Slicing a valley into transverse oscillators

(a) A particle in two dimensions has H = −∇² + V with V = x⁴ + (x²/2 + 2)²(y − x²)² (ħ²/2m = 1). E₀ is its lowest energy. Bound E₀ from below by solving for y at fixed x, and from above by a trial state.
(b) As in (a), with V = x⁴ + (3x² + 2)²(y − x²)².
(c) As in (a), with V = x⁴ + (4x² + 2)²(y − x²)².

Bounds are rounded outwards (lower ones down, upper ones up). Gaps and percentages come from the rounded numbers as printed.

(a) At fixed x the y oscillator has energy at least x²/2 + 2. So E₀ is at least the lowest level of a particle on the line, for which now V = x⁴ + x²/2 + 2. Its ground state is even, so work on x > 0. For real W(x), integrating ‖ψ′ + Wψ‖² by parts gives H = A†A + U, with A = d/dx + W and U = V + W′ − W² (W(0) = 0 leaves no boundary term). As A†A ≥ 0, E₀ ≥ inf U, and a number lies under U if the difference can be written with no negative term.

With W = ax, U = x⁴ + (1/2 − a²)x² + a + 2, and inf U is largest near a = 1.17. For W = x,
  W′ = 1 and W² = x²
  U = x⁴ − x²/2 + 3
  U − 47/16 = x⁴ − x²/2 + 1/16 = (x² − 1/4)² ≥ 0
so E₀ ≥ 47/16 > 2.93.

With W = bx² + ax, U = (1 − b²)x⁴ − 2abx³ + (1/2 − a²)x² + 2bx + a + 2, and inf U is largest near a = 1.13 and b = 0.304. For W = x²/5 + 6x/5,
  W′ = 2x/5 + 6/5 and W² = x⁴/25 + 12x³/25 + 36x²/25
  U = 24x⁴/25 − 12x³/25 − 47x²/50 + 2x/5 + 16/5
  U − 3 = 24x⁴/25 − 12x³/25 − 47x²/50 + 2x/5 + 1/5 = (x − 5/6)²(24x²/25 + 28x/25 + 13/50) + x/18 + 7/360 ≥ 0
so E₀ ≥ 3.

Upper bound, in the plane. Under ψ², let x and y − κx² be independent Gaussians with variances α and β, and means 0. The Gaussian has ⟨H⟩ = 1/(4α) + 1/(4β) + ακ²/β + 3α² + β(3α²/4 + 2α + 4) + (1 − κ)²(105α⁴/4 + 30α³ + 12α²), and α = 3/16, β = 1/4 and κ = 1/2 give E₀ ≤ 4/3 + 1 + 3/16 + 27/256 + 4507/4096 + 170937/1048576 < 3.89.

So 3.00 ≤ E₀ ≤ 3.89, a gap of 24% of the zero-point energy. Numerically (uncertified) E₀ ≈ 3.718. On the same scale the lower bounds 2.93 and 3.00 miss it by 21% and 19%, and the upper by 4.6%. The problem on the line has its level near 3.233, so slicing causes 68% of the best lower bound's miss.

(b) At fixed x the y oscillator has energy at least 3x² + 2. So E₀ is at least the lowest level of a particle on the line, for which now V = x⁴ + 3x² + 2.

With W = ax, U = x⁴ + (3 − a²)x² + a + 2, and inf U is largest near a = 1.88. For W = 2x,
  W′ = 2 and W² = 4x²
  U = x⁴ − x² + 4
  U − 15/4 = x⁴ − x² + 1/4 = (x² − 1/2)² ≥ 0
so E₀ ≥ 15/4 = 3.75.

With W = bx² + ax, U = (1 − b²)x⁴ − 2abx³ + (3 − a²)x² + 2bx + a + 2, and inf U is largest near a = 1.87 and b = 0.177. For W = 3x²/10 + 9x/5,
  W′ = 3x/5 + 9/5 and W² = 9x⁴/100 + 27x³/25 + 81x²/25
  U = 91x⁴/100 − 27x³/25 − 6x²/25 + 3x/5 + 19/5
  U − 19/5 = 91x⁴/100 − 27x³/25 − 6x²/25 + 3x/5 = x(x − 1)²(91x/100 + 3/5) + 7x³/50 + x²/20 ≥ 0
so E₀ ≥ 19/5 = 3.8.

Upper bound, in the plane. The Gaussian has ⟨H⟩ = 1/(4α) + 1/(4β) + ακ²/β + 3α² + β(27α² + 12α + 4) + (1 − κ)²(945α⁴ + 180α³ + 12α²), and α = 1/6, β = 1/4 and κ = 2/3 give E₀ ≤ 3/2 + 1 + 8/27 + 1/12 + 27/16 + 91/432 = 43/9 < 4.78.

So 3.80 ≤ E₀ ≤ 4.78, a gap of 22% of the zero-point energy. Numerically (uncertified) E₀ ≈ 4.546. On the same scale the lower bounds 3.75 and 3.80 miss it by 18% and 16%, and the upper by 5.1%. The problem on the line has its level near 3.931, so slicing causes 82% of the best lower bound's miss.

(c) At fixed x the y oscillator has energy at least 4x² + 2. So E₀ is at least the lowest level of a particle on the line, for which now V = x⁴ + 4x² + 2.

With W = ax, U = x⁴ + (4 − a²)x² + a + 2, and inf U is largest near a = 2.12. For W = 2x,
  W′ = 2 and W² = 4x²
  U = x⁴ + 4
  U − 4 = x⁴ ≥ 0
so E₀ ≥ 4.

Upper bound, in the plane. The Gaussian has ⟨H⟩ = 1/(4α) + 1/(4β) + ακ²/β + 3α² + β(48α² + 16α + 4) + (1 − κ)²(1680α⁴ + 240α³ + 12α²), and α = 3/20, β = 1/5 and κ = 4/5 give E₀ ≤ 5/3 + 5/4 + 12/25 + 27/400 + 187/125 + 3861/50000 = 94451/18750 < 5.04.

So 4.00 ≤ E₀ ≤ 5.04, a gap of 22% of the zero-point energy. Numerically (uncertified) E₀ ≈ 4.800. On the same scale the lower bound misses it by 17%, and the upper by 5.0%. The problem on the line has its level near 4.159, so slicing causes 80% of the best lower bound's miss.